A two-dimensional exciton on an ionized donor in a cavity of radius 1: a lower bound from the local energy, built term by term

Particles 1 and 2 move in the xy plane with masses 1 and 2 and charges −1 and 1, around a fixed particle 3 of charge 1. The distances of 1 and 2 from 3 are a and b, and from each other u. Throughout, ∇² stands for Σ∇ᵢ²/mᵢ and ∇f·∇g for Σ∇ᵢf·∇ᵢg/mᵢ, summed over the moving particles. A hard wall confines them to a ≤ 1 and b ≤ 1. E is the ground-state energy. In units with ħ = 1, in which the Coulomb energy of unit charges at unit distance is 1,
  H = −∇²/2 + V, with V = −1/a + 1/b − 1/u.
A large variational calculation gives E ≈ 0.0681 (computed). The task is to prove a lower bound without a basis set.

The configurations are |a − b| ≤ u ≤ a + b, with a ≤ 1 and b ≤ 1. The cosines of the triangle's angles at 1, 2 and 3 are c₁ = (a² + u² − b²)/(2au), c₂ = (b² + u² − a²)/(2bu) and c = (a² + b² − u²)/(2ab). The lowest state is unique and has no nodes, so it is a function of a, b and u. With Δ = ∇²,
  |∇a|² = 1, |∇b|² = 1/2, |∇u|² = 3/2, ∇a·∇b = 0, ∇a·∇u = c₁, ∇b·∇u = c₂/2, Δa = 1/a, Δb = 1/(2b), Δu = 3/(2u).

The local energy of φ = exp(−S) is
  W = Hφ/φ = V + ΔS/2 − |∇S|²/2.
For any state ψ of this form, integration by parts gives ⟨ψ|H − W|ψ⟩ = ∫|∇ψ − ψ∇φ/φ|²/2 ≥ 0, so E ≥ inf W (Barta's inequality). Here S must be finite inside the region. It may have cusps, but no kink across a surface, which would add a delta function to W. W is concave in the coefficients of S, so optimizing them is a convex problem with one constraint for each configuration, and only a few constraints are active. Adding a multiple of f to S changes W at the rate Δf/2 − ∇S·∇f. It can raise the best bound by at most its coefficient times the sum of these rates, weighted by the active constraints' Lagrange multipliers. Limits are for ε → 0⁺. Where W diverges, the constraint is that its leading coefficient is not negative, and the rates are those of that coefficient. The rates use the printed coefficients. Multipliers and optimized values are only computed. The multipliers add up to 1, apart from those where W diverges, and negligible ones are left out. “Proved” means that W ≥ the bound, with its denominators cleared, was verified rigorously for all configurations by Bernstein subdivision. Proved bounds are rounded down, and the gaps and their percentages come from the bounds and E as printed.

Start with S = αa + βb + γu + δ ln(1 − a²) + η ln(1 − b²), for which
  W = (α − 2)/(2a) + (β + 4)/(4b) + (3γ − 4)/(4u) − 3γ²/4 − 2δ/(1 − a²) − 2δa²/(1 − a²)² − η/(1 − b²) − ηb²/(1 − b²)² − (α − 2δa/(1 − a²))²/2 − (β − 2ηb/(1 − b²))²/4 − γc₁(α − 2δa/(1 − a²)) − γc₂(β − 2ηb/(1 − b²))/2.
With η = −1, δ = 0, γ = 1.34, β = −1.2 and α = 2, E ≥ −3.1 is proved, which leaves a gap of 3.2 to the computed E.
At the optimum, the active constraints are:
  (1) a = 0.62, b = 0.58, u = 1.2 (in line on opposite sides of 3): multiplier 0.741
  (2) a = 0.76, b = 0.38, u = 0.38 (in line on the same side of 3): multiplier 0.25
  (3) a = 0.95, b = 0.35, u = 0.6 (in line on the same side of 3): multiplier 0.009
  (4) a = ε, b = 0.2 + ε, u = 0.2 (particle 1 at 3, in line on the same side of 3): εW → α/2 − 1, multiplier 5.1
  (5) a = 0.2, b = 0.2, u = ε (particles 1 and 2 together): εW → 3γ/4 − 1, multiplier 4.4
  (6) a = 0.2 − ε, b = 1 − ε, u = 1 (particle 2 at the wall, 84° apart as seen from 3): ε²W → −η²/4 − η/4, multiplier 4
Constraint (1) lies on a = b + ℓ, u = 2b + ℓ for some ℓ, where
  W = (β + 4)/(4b) − 2δ/((1 + b + ℓ)(1 − b − ℓ)) − 2δ(b + ℓ)²/((1 + b + ℓ)²(1 − b − ℓ)²) − η/(1 − b²) − ηb²/(1 − b²)² + (3γ − 4)/(4(2b + ℓ)) + (α − 2)/(2(b + ℓ)) − (α + γ − 2δ(b + ℓ)/((1 + b + ℓ)(1 − b − ℓ)))²/2 − (β + γ − 2ηb/(1 − b²))²/4.

Each new term comes from a scan of simple ones, with constants sized from the variational wave function. Every candidate in turn is added, with all the coefficients roughly optimized, and one is picked by how much of the gap it closes, with a penalty for a long Δf. The other candidates shown are sampled afterwards, favouring those that gain, but leaving out any that beat it or nearly tie. Pairs of the candidates shown are tried too, though some may be skipped. A pair is kept only if it looks clearly better than those tried that include the term picked and have no tiny coefficient. The search also tries dropping a term that it added earlier, or changing any constant in it. These tries are reported only when they are adopted.

Round 1. About 200 candidates are tried for a term ζf, including these:
  f = a², Δf = 4.
  f = ln(1 + a² + b² + u²), Δf = 6(2 + a² + 2b²)/(1 + a² + b² + u²)².
  f = 1/(1 + a + b), Δf = −1/(a(1 + a + b)²) − 1/(2b(1 + a + b)²) + 3/(1 + a + b)³.
  f = 1/(0.3 + a + b), Δf = −1/(a(0.3 + a + b)²) − 1/(2b(0.3 + a + b)²) + 3/(0.3 + a + b)³.
  f = u²/(1 + a + b), Δf = 6/(1 + a + b) − u²/(a(1 + a + b)²) − u²/(2b(1 + a + b)²) − 2u(2c₁ + c₂)/(1 + a + b)² + 3u²/(1 + a + b)³.
With all the coefficients optimized again:
  f | rates at (1), (2), (3), (4), (5), (6) | weighted sum | best ζ | bound
  a² | −2.1, −3.1, −4.3, 0, 0, 0 | −2.4 | −0.64 | −2.86
  ln(1 + a² + b² + u²) | −4.0, −1.6, −2.9, 0, 0, 0 | −3.4 | −0.94 | −2.41
  1/(1 + a + b) | 0.77, 0.41, 0.36, −0.35, 0, 0 | −1.1 | no gain (meaning under about 1% of what is left to gain)
  1/(0.3 + a + b) | 1.8, 1.1, 0.85, −2, 0, 0 | −8.6 | no gain
  u²/(1 + a + b) | −2.9, −0.10, −0.88, −0.014, 0, 0 | −2.3 | −0.84 | −2.35
Keep u²/(1 + a + b), so that S = αa + βb + γu + δ ln(1 − a²) + η ln(1 − b²) + ζu²/(1 + a + b).
With ζ = −0.8, η = −0.98, δ = 0, γ = 1.4, β = 0.1 and α = 2, E ≥ −2.5 is proved, which leaves a gap of 2.6.
At the optimum, the active constraints are:
  (1) a = 0.639, b = 0.473, u = 0.166 (in line on the same side of 3): multiplier 0.753
  (2) a = 0.19, b = 0.66, u = 0.85 (in line on opposite sides of 3): multiplier 0.24
  (3) a = 0.84, b = 0.96, u = 0.12 (in line on the same side of 3): multiplier 0.007
  (4) a = ε, b = 0.1 + ε, u = 0.1 + 2ε (particle 1 at 3, in line on opposite sides of 3): εW → α/2 − ζ/242 − 1, multiplier 3.9
  (5) a = 1 − ε, b = 0.2 − ε, u = 1 (particle 1 at the wall, 84° apart as seen from 3): ε²W → −δ²/2 − δ/2, multiplier 1.4

Round 2. About 200 candidates are tried for a term κf, including these:
  f = (a − b)/(2 + a + b), Δf = 1/(a(2 + a + b)) − 1/(2b(2 + a + b)) − (a − b)/(a(2 + a + b)²) − (a − b)/(2b(2 + a + b)²) − 1/(2 + a + b)² + 3(a − b)/(2 + a + b)³.
  f = ln(0.5 + u), Δf = 3/(u(1 + 2u)²).
  f = ln(0.2 + u), Δf = 15/(2u(1 + 5u)²).
  f = a³, Δf = 9a.
  f = (a² − b²)/(2 + u), Δf = 2/(2 + u) − 3(a² − b²)/(2u(2 + u)²) − 4ac₁/(2 + u)² + 2bc₂/(2 + u)² + 3(a² − b²)/(2 + u)³.
With all the coefficients optimized again:
  f | rates at (1), (2), (3), (4), (5) | weighted sum | best κ | bound
  (a − b)/(2 + a + b) | −0.98, 0.19, 3.1, 0.25, 0 | 0.30 | 6.6 | −1.70
  ln(0.5 + u) | 0.19, −3.1, −11, 0, 0 | −0.68 | −0.27 | −2.20
  ln(0.2 + u) | −2.2, −4.1, −25, 0, 0 | −2.8 | −0.054 | −2.22
  a³ | −1.1, 0.55, 2.4, 0, 0 | −0.68 | −0.25 | −2.26
  (a² − b²)/(2 + u) | −1.9, 0.55, 12, 0, 0 | −1.2 | −2.5 | −1.07
Keep (a² − b²)/(2 + u), so that S = αa + βb + γu + δ ln(1 − a²) + η ln(1 − b²) + ζu²/(1 + a + b) + κ(a² − b²)/(2 + u).
With κ = −2.5, ζ = −1, η = −0.9, δ = −0.96, γ = 1.42, β = −1.12 and α = 2.02, E ≥ −1.12 is proved, which leaves a gap of 1.2.
At the optimum, the active constraints are:
  (1) a = 0.093, b = 0.379, u = 0.472 (in line on opposite sides of 3): multiplier 0.35
  (2) a = 0.364, b = 0.272, u = 0.092 (in line on the same side of 3): multiplier 0.29
  (3) a = 0.237, b = 0.593, u = 0.627 (87° apart as seen from 3): multiplier 0.27
  (4) a = 0.52, b = 0.87, u = 0.35 (in line on the same side of 3): multiplier 0.07
  (5) a = 0.89, b = 0.39, u = 0.5 (in line on the same side of 3): multiplier 0.02

Round 3. About 200 candidates are tried for a term νf, including these:
  f = au/(a + b + u), Δf = (a⁴ + 3a³b − 2a³u + 4a²b² − 4ab²u − 2b⁴ + 4b²u² + 2bu³)/(2abu(a + b + u)²).
  f = bu/(b + u), Δf = −(2a²bu − 3b⁴ + b³u − bu³ − u⁴)/(2bu(b + u)³).
  f = b²/(0.3 + a + u)², Δf = 2/(0.3 + a + u)² − 2b²/(a(0.3 + a + u)³) − 3b²/(u(0.3 + a + u)³) − 4bc₂/(0.3 + a + u)³ + 3b²(5 + 4c₁)/(0.3 + a + u)⁴.
  f = a⁴, Δf = 16a².
  f = ab/(0.3 + a + b), Δf = a/(2b(0.3 + a + b)) + b/(a(0.3 + a + b)) − 3a/(2(0.3 + a + b)²) − 3b/(0.3 + a + b)² + 3ab/(0.3 + a + b)³.
  f = a²/(b + u), Δf = 4/(b + u) − a²/(2b(b + u)²) − 3a²/(2u(b + u)²) − 4ac₁/(b + u)² + 2a²(2 + c₂)/(b + u)³.
With all the coefficients optimized again:
  f | rates at (1), (2), (3), (4), (5) | weighted sum | best ν | bound
  au/(a + b + u) | 1.0, 1.6, −0.36, −0.63, −4.5 | 0.58 | 0.66 | −0.75
  bu/(b + u) | −0.61, −0.46, −0.71, −1.1, −2.1 | −0.66 | −0.17 | −0.99
  b²/(0.3 + a + u)² | 2.7, 5.9, 1.5, −4.0, 2.0 | 2.8 | 0.13 | −0.83
  a⁴ | 0.060, 0.42, 0.32, 1.4, −21 | −0.093 | no gain
  ab/(0.3 + a + b) | 0.50, −0.25, −0.60, −0.97, −0.77 | −0.14 | −0.48 | −1.03
  a²/(b + u) | 1.5, −9.6, 0.78, 2.4, −11 | −2.1 | −0.13 | −0.89
Keep au/(a + b + u), so that S = αa + βb + γu + δ ln(1 − a²) + η ln(1 − b²) + ζu²/(1 + a + b) + κ(a² − b²)/(2 + u) + νau/(a + b + u).
With ν = 0.66, κ = −2, ζ = −0.7, η = −0.96, δ = −0.92, γ = 1.08, β = −1.02 and α = 1.71, E ≥ −0.77 is proved, which leaves a gap of 0.84.

So far, S = 1.71a − 1.02b + 1.08u − 0.92 ln(1 − a²) − 0.96 ln(1 − b²) − 0.7u²/(1 + a + b) − 2(a² − b²)/(2 + u) + 0.66au/(a + b + u)
gives E ≥ −0.77. The gap is 26% of the first one. Optimized, all the terms give −0.75, and leaving out one that was added earlier would give:
  without u²/(1 + a + b): −1.87
  without (a² − b²)/(2 + u): −1.46

The search went further. Those steps are left out, as each gained little or was not proved, but they did lead to a better bound. The best one proved is E ≥ −0.58, which leaves a gap of 0.65, and comes from
  S = 1.934a − 0.913b + 1.085u − 0.76 ln(1 − a²) − 0.93 ln(1 − b²) − 0.63u²/(1 + a + b) − 2(a² − b²)/(2 + u) + 0.8au/(a + b + u) − 1.8ab/(1 + a + b)² − 0.6bu/(1 + b + u)².